How much frustration a ferromagnet on a modulated triangular lattice survives, J = (−1, J₂, −0.5, −1)

Spins 1/2 sit on an infinite triangular lattice with a periodic pattern of couplings. Its 2D cell has four sites (A1 to A4), and A3(1,1) is A3 shifted by (1,1) cells. Each cell's twelve bonds form four symmetry classes:
class 1, J₁ = −1: A1–A4, A2–A3(1,1) (making dimers)
class 2, J₂ > 0: A1–A2, A1–A2(−1,0), A3–A4, A3–A4(−1,0) (making chains)
class 3, J₃ = −0.5: A1–A4(−1,0), A2–A3(0,1) (making dimers)
class 4, J₄ = −1: A1–A3, A1–A3(0,1), A2–A4, A2–A4(0,1) (making chains)
H = Σ J Sᵢ·Sⱼ counts each bond once, with ħ = 1. Bound J₂*, the largest J₂ at which the fully polarized state is a ground state.

Bounds are rounded outwards (lower ones down, upper ones up). Gaps come from the printed bounds.

Let p₁, p₂, p₃, p₄ average the singlet projector Π = 1/4 − S·S by class. A cell's energy exceeds the polarized state's by 2p₁ − 4J₂p₂ + p₃ + 4p₄. Three spins obey aΠ₁₂ + bΠ₂₃ ≥ Π₁₃/(1/a + 1/b) for a, b > 0, like conductances in series. The path A1–A4–A2 spans a class-2 bond. Sharing each ferromagnetic coupling among that path's symmetry copies gives 1/2 to its one class-1 bond and 1 to its one class-4 bond. So J₂* ≥ 1/(2 + 1) = 1/3.

To test magnons of long wavelength, tilt the spins by small angles proportional to u = 0, 7, −3, 4 on A1, A2, A3, A4, growing by 0 and 6 per cell along the axes. A bond's Π is then proportional to (Δu)², and by class Σ(Δu)² is 2 × 4² = 32, 4 × 7² = 196, 2 × 4² = 32 and 4 × 3² = 36. So J₂* ≤ (32 + 0.5 × 32 + 36)/196 = 3/7 < 0.429.

A search for compact bound states of two, three or four magnons found none that beats one magnon.

Spread the coefficients of 2p₁ − 4J₂p₂ + p₃ + 4p₄ over a cluster to make an operator W, perhaps with added terms whose weights cancel over equivalent places. If W ≥ 0, then summing its symmetry copies shows that no state lies below the polarized one, so J₂* ≥ J₂. Here is one of 12 clusters tried with tuned weights, the best trade-off of bound and simplicity in its size range:
I, a triangle with two of its nine neighbours: A1, A2, A3(0,1), A2(−1,0), A3
The table has the best J₂ at which a search by Newton's method certified each, to 0.001, with the number of free weights in brackets.
cluster | sites | equal weights | tuned weights | added pair terms | added four-site terms | gap relative to 0.429 | seconds
I | 5 | 0.276 | 0.428 (2) | none free | none free | 0.23% | <0.1

At J₂ = 0.42, number the sites of I from 1 to 5 and share out these weights evenly:
Π, class 1, total 2: 2 over 3–4
Π, class 2, total −1.68: −0.56 over 1–2; −1.12 over 1–4
Π, class 3, total 1: 1 over 2–3
Π, class 4, total 4: 3.96 over 1–3; 0.04 over 1–5
Interval Cholesky factorization proves W ≥ 0.010 outside the polarized multiplet, where it vanishes, so J₂* ≥ 0.42. The table's 0.428 comes from a separate certificate at that J₂, with the weights tuned to seven decimals.

The best lower bound is the table's entry for I with tuned weights, whose certificate isn't printed. So 0.428 ≤ J₂* ≤ 0.429. The two sides are only 0.001 apart.